A ground-state bootstrap for a spin-½ chain of period two with XXX, XYY and Z terms

Each cell n ∈ ℤ has two spins ½, with Pauli matrices (Xₙ, Yₙ, Zₙ) and (X′ₙ, Y′ₙ, Z′ₙ), and

H = Σₙ [XₙX′ₙXₙ₊₁ + XₙY′ₙYₙ₊₁ + Z′ₙ].

Without a trial state, bound ⟨XₙY′ₙYₙ₊₁⟩ and the energy per cell, e, in every translation-invariant ground state.

Bounds are rounded outwards (lower ones down, upper ones up). Widths and percentages come from the printed bounds.

A ground state is stationary and no local operator A can lower its energy, so ⟨[H, A]⟩ = 0 and ⟨A†[H, A]⟩ ≥ 0. For example,

[H, Xₙ] = 2i(−Xₙ₋₁Y′ₙ₋₁Zₙ),
[H, Zₙ] = 2i(−Xₙ₋₁X′ₙ₋₁Yₙ + Xₙ₋₁Y′ₙ₋₁Xₙ − YₙX′ₙXₙ₊₁ − YₙY′ₙYₙ₊₁),
[H, X′ₙ] = 2i(Y′ₙ − XₙZ′ₙYₙ₊₁),
[H, Z′ₙ] = 2i(XₙX′ₙYₙ₊₁ − XₙY′ₙXₙ₊₁).

A semidefinite program over locally translation-invariant density matrices on five spins (ordered 1, 1′, 2, …) gives only ⟨XₙY′ₙYₙ₊₁⟩ ≥ −0.708. Each line adds one equation, or the real part of one inequality, rescaled and with its strings translated to the origin. It was picked for its gain and brevity, from up to 12 violated ones tried at that step. Its value at the previous optimum and the program's new bound follow. Any last steps that gained almost nothing are left out.
- A = 2X′₁X₂ − iY′₁X₂: ⟨5Z′₁ + X₁X′₁X₂ + X₁Y′₁Y₂⟩ ≤ −4 (was −0.71), and now ⟨XₙY′ₙYₙ₊₁⟩ ≥ −0.681.
- A = X₁X′₁Y₂: ⟨Z₁ − Z′₁ + X₁Y′₁Y₂ + X₁X′₁Z₂X′₂X₃ + X₁X′₁Z₂Y′₂Y₃ − X₁Y′₁Z₂X′₂Y₃⟩ = 0 (was −0.73), and now ⟨XₙY′ₙYₙ₊₁⟩ ≥ −0.634.
- A = X₁Y′₁X₂: ⟨Z₁ − Z′₁ + X₁X′₁X₂ + X₁Y′₁Z₂Y′₂X₃⟩ = 0 (was 0.48), and now ⟨XₙY′ₙYₙ₊₁⟩ ≥ −0.611.
- A = Z′₁X₂Y′₂X₃: ⟨Z′₁Z′₂ − Z′₁Z₃ − Z′₁X₂X′₂X₃ − X₁Y′₁Y′₂X₃⟩ = 0 (was 0.55), and now ⟨XₙY′ₙYₙ₊₁⟩ ≥ −0.601.

Starting afresh from ⟨XₙY′ₙYₙ₊₁⟩ ≤ 0.708:
- A = X′₁X₂ − iY′₁X₂: ⟨2Z′₁ + X₁X′₁X₂ + X₁Y′₁Y₂⟩ ≤ −2 (was 0.71), and now ⟨XₙY′ₙYₙ₊₁⟩ ≤ 0.237.
- A = 3X₂ − iZ′₁Y₂: ⟨5X₁X′₁X₂ − 11X₁Y′₁Y₂⟩ ≥ 0 (was −4.83), and now ⟨XₙY′ₙYₙ₊₁⟩ ≤ 0.001.

Starting afresh from e ≤ 1.949:
- A = Y′₁ − iZ₁X′₁ − 2Z₁Y′₁: ⟨2Z₁ − 6Z′₁ + 4Z₁Z′₁ − 7X₁X′₁X₂ − 9X₁Y′₁Y₂ − 2Y₁Y′₁X₂ − 4X₁X′₁X₂Z′₂ − 4X₁Y′₁Y₂Z′₂⟩ ≥ 4 (was −23.82), and now e ≤ 0.635.
- A = 2X′₁ − 2iY′₁ + X′₁Z₂: ⟨4Z₁ + 9Z′₁ + 4Z′₁Z₂ + 6X₁X′₁X₂ + X₁Y′₁Y₂⟩ ≤ −8 (was 7.24), and now e ≤ −0.497.
- A = 2X₂ + iY₂ − iZ′₁Y₂: ⟨X₁X′₁X₂ − 7X₁Y′₁Y₂ + 2Z′₁X₂X′₂X₃ + 2Z′₁X₂Y′₂Y₃⟩ ≥ 0 (was −4.40), and now e ≤ −0.720.

The state may be averaged over complex conjugation and over the Pauli strings that commute with H, which settles many equations. With the remaining ones that fit the window (for single strings A within it), and the inequalities of all A on k adjacent spins, the bounds are as follows. Widths are those of e, relative to the estimate |e| ≈ 1.94693 from the trial state below.

spins | k | equations | ⟨XₙY′ₙYₙ₊₁⟩ | e | width / |e| | time
3 | 1 | 0 | −1 to 0.001 | −2.237 to −0.999 | 64% | 0.06 s
4 | 1 | 0 | −1 to 0.001 | −2.155 to −0.999 | 59% | 0.06 s
5 | 3 | 6 | −0.563 to −0.514 | −1.949 to −1.857 | 4.7% | 0.3 s
6 | 3 | 12 | −0.563 to −0.524 | −1.949 to −1.884 | 3.3% | 0.6 s
7 | 4 | 64 | −0.5600 to −0.5548 (unconverged) | −1.9520 to −1.9437 (unconverged) | 0.43% | 8 s

A matrix-product state of bond dimension 16 has ⟨XₙY′ₙYₙ₊₁⟩ = −0.5570 and proves e ≤ −1.94693. On seven spins:

conditions | ⟨XₙY′ₙYₙ₊₁⟩
equations only | −0.637 to 0.637
equations, k = 1 | −0.592 to 0.001
equations, k = 2 | −0.566 to 0.001
equations, k = 3 | −0.559 to −0.543
equations, k = 4 | −0.5600 to −0.5548 (unconverged)
e ≤ −1.94693 only | −0.566 to −0.551
equations, k = 4, e ≤ −1.94693 | −0.5602 to −0.5559 (unconverged)

Without a trial state, the best bounds are −0.559 ≤ ⟨XₙY′ₙYₙ₊₁⟩ ≤ −0.5548 and −1.949 ≤ e ≤ −1.9437. They come from the first table's row for seven spins, except for the lower bound on ⟨XₙY′ₙYₙ₊₁⟩, from the second table's row “equations, k = 3”, and the lower bound on e, from the first table's row for six spins. The programs' certificates are not printed.